Proving Temple's hypothesis for ¹A′, ³A′ and ³A″ in LiHe₂⁵⁺ (isosceles triangle with apex angle 120°, R = 0.6 bohr)

Two electrons move in the continuum around fixed nuclei: Li and He(2) are each a distance R from He(1), at an angle of 120°, where R = 0.6. In atomic units Ĥ = h₁ + h₂ + 1/r₁₂, with h = −∇²/2 − 3/r_Li − 2/r_He(1) − 2/r_He(2). Energies omit the nuclear repulsion, 4/0.6 + 6/0.6 + 6/1.0392 ≈ 22.440. The point group is Cs, with Li at (0.45, 0, 0), He(1) at (−0.11, −0.20, 0) and He(2) at (−0.57, 0.20, 0). In each of the sectors ¹A′ (totally symmetric), ³A′ and ³A″ (transforming like z), the levels are E₀ ≤ E₁ ≤ …, with each multiplet counted once. How much repulsion must a bound on E₁ keep for Temple's inequality to bound E₀?

Bounds are rounded outwards (lower ones and ρ down, upper ones up). Gaps and widths come from the printed numbers, and the gaps are rounded up.

For a normalized ψ of K symmetrized correlated Gaussians, λ = ⟨Ĥ⟩ is an upper bound and r = (Ĥ − λ)ψ is the residual. If λ < ρ ≤ E₁, then (Ĥ − E₀)(Ĥ − ρ) ≥ 0, which gives Temple's E₀ ≥ λ − ‖r‖²/(ρ − λ). Even with half its kinetic energy, h is certified to stay above −15.1. So with T the electrons' kinetic energy and any s > 0, Ĥ + c ≥ (T + s)/2 for c = 30.2 + s/2. Dividing the product by Ĥ + c discounts the residual's short wavelengths, and gives the weighted bound E₀ ≥ λ − μ(ρ + c)/(ρ − λ) for a certified μ ≥ 2⟨r|(T + s)⁻¹|r⟩. Both norms are rounded up far enough to cover the rounding of λ.

The states of h below −1.89 are counted by the eigenvalues above 1 of its Birman–Schwinger kernel. Expanding that in 1518 Sturmians, with a bound on the rest, shows that eigenvalue number 15 is at most 0.956, so there are only 14: 10×a′ + 4×a″. Gaussian orbitals |i⟩ approximate those, and 9×a′ + 4×a″ more, marked °, allow for correlation. Bounds on their residuals prove h ≥ Σ eᵢ|i⟩⟨i| − 1.89(1 − P), where P projects on all 27. These are the main ones used below, with their radius about the centre of charge, their mean inverse distance from each kind of centre (which shows where they sit) and their e:

orbital | √⟨r²⟩ | ⟨1/r_Li⟩ | ⟨1/r_He(1)⟩ | ⟨1/r_He(2)⟩ | e
1a′ | 0.559 | 2.59 | 2.37 | 1.43 | −10.520
2a′ | 0.776 | 1.93 | 1.65 | 2.03 | −7.090
3a′ | 0.965 | 1.20 | 1.51 | 1.23 | −5.032
1a″ | 1.04 | 1.14 | 1.21 | 1.02 | −4.664
4a′ | 1.4 | 0.97 | 1.08 | 0.83 | −3.898
5a′ | 1.4 | 1.04 | 0.91 | 1.04 | −3.167
6a′ | 1.7 | 0.78 | 0.76 | 0.81 | −2.847
7a′ | 1.7 | 0.79 | 0.75 | 0.77 | −2.776
2a″ | 1.6 | 0.78 | 0.76 | 0.79 | −2.753
3a″ | 1.8 | 0.67 | 0.70 | 0.65 | −2.508
9a′ | 2.2 | 0.60 | 0.68 | 0.60 | −2.374
4a″ | 2.3 | 0.59 | 0.61 | 0.55 | −2.277
5a″° | 1.4 | 1.32 | 1.17 | 1.18 | −1.032
13a′° | 1.5 | 1.42 | 1.41 | 1.43 | −0.914
15a′° | 1.6 | 1.35 | 1.14 | 1.05 | −0.791
17a′° | 1.6 | 1.51 | 1.63 | 1.04 | −0.234
8a″° | 0.99 | 1.37 | 1.65 | 1.21 | 0.000

Without repulsion a configuration has its bare energy, the sum of its e. A state with an electron outside P is only known to lie above −10.520 − 1.89 = −12.410, a ceiling on every bound from these orbitals. Bazley's projection restores part of the repulsion: by Cauchy–Schwarz, 1/r₁₂ is at least the operator that is (Q r₁₂ Q)⁻¹ on a set Q of configurations and 0 elsewhere, so that replacement lowers every level. A bound is set either by an eigenvalue of the matrix inside Q or by something left outside. Q starts from the lowest two configurations. Each later step adds the lowest one outside if that holds the bound down, and otherwise the one that gains most at that step. The first few give a certificate: with their bare energies D on a diagonal and a rounded matrix M ≥ Q r₁₂ Q, completing squares in D + M⁻¹ − x leaves as many negative ones as there are eigenvalues below x. That is done with the exact M⁻¹ and shown rounded, without terms under 0.0005, and rounding M and x can leave it a little below the table's row for the same configurations. The conclusions use each table's last row, and not these short certificates. Each table also shows how far below λ the two bounds on E₀ fall with that ρ, rounded up.

¹A′ has 19·20/2 (a′⊗a′) + 8·9/2 (a″⊗a″) = 226 configurations. With K = 256 (20 s), λ = −19.2508179, ‖r‖² = 0.553, s = 5, c = 32.7 and μ = 1.94×10⁻⁵.

added to Q | its bare energy | ρ set by | ρ | ρ − λ | Temple gap | weighted gap
nothing |  | 1a′ 2a′ | −17.610 | 1.6408179 | 0.338 | 0.0001785
(1a′)² | −10.520 − 10.520 = −21.040 | 1a′ 2a′ | −17.610 | 1.6408179 | 0.338 | 0.0001785
1a′ 2a′ | −10.520 − 7.090 = −17.610 | Q's matrix | −16.237 | 3.0138179 | 0.184 | 0.0001060
1a′ 13a′° | −10.520 − 0.914 = −11.434 | Q's matrix | −16.221 | 3.0298179 | 0.183 | 0.0001056
1a′ 6a′ | −10.520 − 2.847 = −13.367 | Q's matrix | −16.199 | 3.0518179 | 0.182 | 0.0001049
1a′ 7a′ | −10.520 − 2.776 = −13.296 | Q's matrix | −16.179 | 3.0718179 | 0.181 | 0.0001044
2a′ 5a′ | −7.090 − 3.167 = −10.257 | Q's matrix | −16.164 | 3.0868179 | 0.180 | 0.0001040
all 226 |  | Q's matrix | −15.993 | 3.2578179 | 0.170 | 0.0000995

Dropping the repulsion already gives ρ > λ. For the first three, with x = −16.224:

rows of M | rows of M⁻¹, to four decimals | diagonal of D + M⁻¹ − x
0.697  −0.072  −0.015 | 1.4504  0.1454  0.0285 | −3.3656
−0.072  0.740  −0.112 | 0.1454  1.3833  0.1178 | −0.0027
−0.015  −0.112  1.334 | 0.0285  0.1178  0.7598 | 5.5498

The quadratic form is about 5.550(v₃ + 0.005v₁ + 0.021v₂)² − 3.366(v₁ − 0.043v₂)² + 0.0011v₂². Outside Q nothing is below 1a′ 3a′ at −15.552, so E₁ ≥ −16.224, against the table's −16.221.

³A′ has 19·18/2 (a′⊗a′) + 8·7/2 (a″⊗a″) = 199 configurations. With K = 256 (20 s), λ = −16.524204, ‖r‖² = 0.492, s = 5, c = 32.7 and μ = 2.46×10⁻⁵.

added to Q | its bare energy | ρ set by | ρ | ρ − λ | Temple gap | weighted gap
nothing |  | 1a′ 3a′ | −15.552 | 0.972204 | 0.507 | 0.000434
1a′ 2a′ | −10.520 − 7.090 = −17.610 | 1a′ 3a′ | −15.552 | 0.972204 | 0.507 | 0.000434
1a′ 3a′ | −10.520 − 5.032 = −15.552 | Q's matrix | −14.648 | 1.876204 | 0.263 | 0.000237
1a′ 9a′ | −10.520 − 2.374 = −12.894 | Q's matrix | −14.630 | 1.894204 | 0.260 | 0.000235
1a′ 15a′° | −10.520 − 0.791 = −11.311 | Q's matrix | −14.618 | 1.906204 | 0.259 | 0.000234
3a′ 4a′ | −5.032 − 3.898 = −8.930 | Q's matrix | −14.606 | 1.918204 | 0.257 | 0.000233
3a′ 17a′° | −5.032 − 0.234 = −5.266 | Q's matrix | −14.602 | 1.922204 | 0.256 | 0.000232
all 199 |  | Q's matrix | −14.544 | 1.980204 | 0.249 | 0.000226

Dropping the repulsion already gives ρ > λ. For the first three, with x = −14.632:

rows of M | rows of M⁻¹, to four decimals | diagonal of D + M⁻¹ − x
1.041  −0.033  0.003 | 0.9615  0.0290  0.0019 | −2.0165
−0.033  1.108  −0.239 | 0.0290  0.9258  0.1038 | 0.0058
0.003  −0.239  2.131 | 0.0019  0.1038  0.4809 | 2.2189

The quadratic form is about 2.219(v₃ + 0.001v₁ + 0.047v₂)² − 2.016(v₁ − 0.014v₂)² + 0.0013v₂². Outside Q nothing is below 1a′ 4a′ at −14.418, so E₁ ≥ −14.632, against the table's −14.630.

³A″ has 19·8 (a′⊗a″) = 152 configurations. With K = 256 (29 s), λ = −14.199334, ‖r‖² = 0.535, s = 5, c = 32.7 and μ = 5.59×10⁻⁵.

added to Q | its bare energy | ρ set by | ρ | ρ − λ | Temple gap | weighted gap
nothing |  | 1a′ 2a″ | −13.273 | 0.926334 | 0.578 | 0.001173
1a′ 1a″ | −10.520 − 4.664 = −15.184 | 1a′ 2a″ | −13.273 | 0.926334 | 0.578 | 0.001173
1a′ 2a″ | −10.520 − 2.753 = −13.273 | 1a′ 3a″ | −13.028 | 1.171334 | 0.457 | 0.000939
1a′ 3a″ | −10.520 − 2.508 = −13.028 | 1a′ 4a″ | −12.797 | 1.402334 | 0.382 | 0.000794
1a′ 4a″ | −10.520 − 2.277 = −12.797 | Q's matrix | −12.643 | 1.556334 | 0.344 | 0.000721
1a′ 5a″° | −10.520 − 1.032 = −11.552 | Q's matrix | −12.606 | 1.593334 | 0.336 | 0.000705
2a′ 8a″° | −7.090 + 0.000 = −7.090 | Q's matrix | −12.601 | 1.598334 | 0.335 | 0.000703
all 152 |  | Q's matrix | −12.589 | 1.610334 | 0.333 | 0.000699

Dropping the repulsion already gives ρ > λ. For the first three, with x = −12.644:

rows of M | rows of M⁻¹, to four decimals | diagonal of D + M⁻¹ − x
1.152  −0.054  −0.020 | 0.8696  0.0295  0.0099 | −1.6704
−0.054  1.591  0.007 | 0.0295  0.6295  −0.0022 | 0.0005
−0.020  0.007  1.736 | 0.0099  −0.0022  0.5762 | 0.1922

The quadratic form is about −1.670(v₁ − 0.018v₂ − 0.006v₃)² + 0.192(v₃ − 0.011v₂)² + 0.0010v₂². Outside Q nothing is below 1a′ 4a″ at −12.797, so E₁ ≥ −12.797.

Below, E₀ is enclosed by λ and the smallest gap. Separate Ritz calculations bound E₁ from above. The width of E₀'s enclosure is given relative to the ionization energy (the ion's ground energy, from a separate trial function, less this level's upper bound: −10.517 + 19.250 = 8.733 for ¹A′, −10.517 + 16.524 = 6.007 for ³A′, −10.517 + 14.199 = 3.682 for ³A″).

sector | leading configurations of E₀ → E₁ (uncertified) | E₀ | width | E₁ | E₁ − E₀
¹A′ | (1a′)² (98%) → 1a′ 2a′ (97%) | [−19.2509174, −19.2508179] | 0.0011% | [−15.993, −15.879] | [3.257, 3.372]
³A′ | 1a′ 2a′ (over 99%) → 1a′ 3a′ (99%) | [−16.524430, −16.524204] | 0.0038% | [−14.544, −14.523] | [1.980, 2.002]
³A″ | 1a′ 1a″ (99%) → 1a′ 2a″ (99%) | [−14.200033, −14.199334] | 0.019% | [−12.589, −12.544] | [1.610, 1.657]

The second Ritz value of ψ's Gaussians, −15.875 in ¹A′, −14.326 in ³A′ and −12.509 in ³A″, is above E₁ and would be a false ρ. The lowest triplet is ³A′, as the same methods give ³A″ ≥ −14.200033.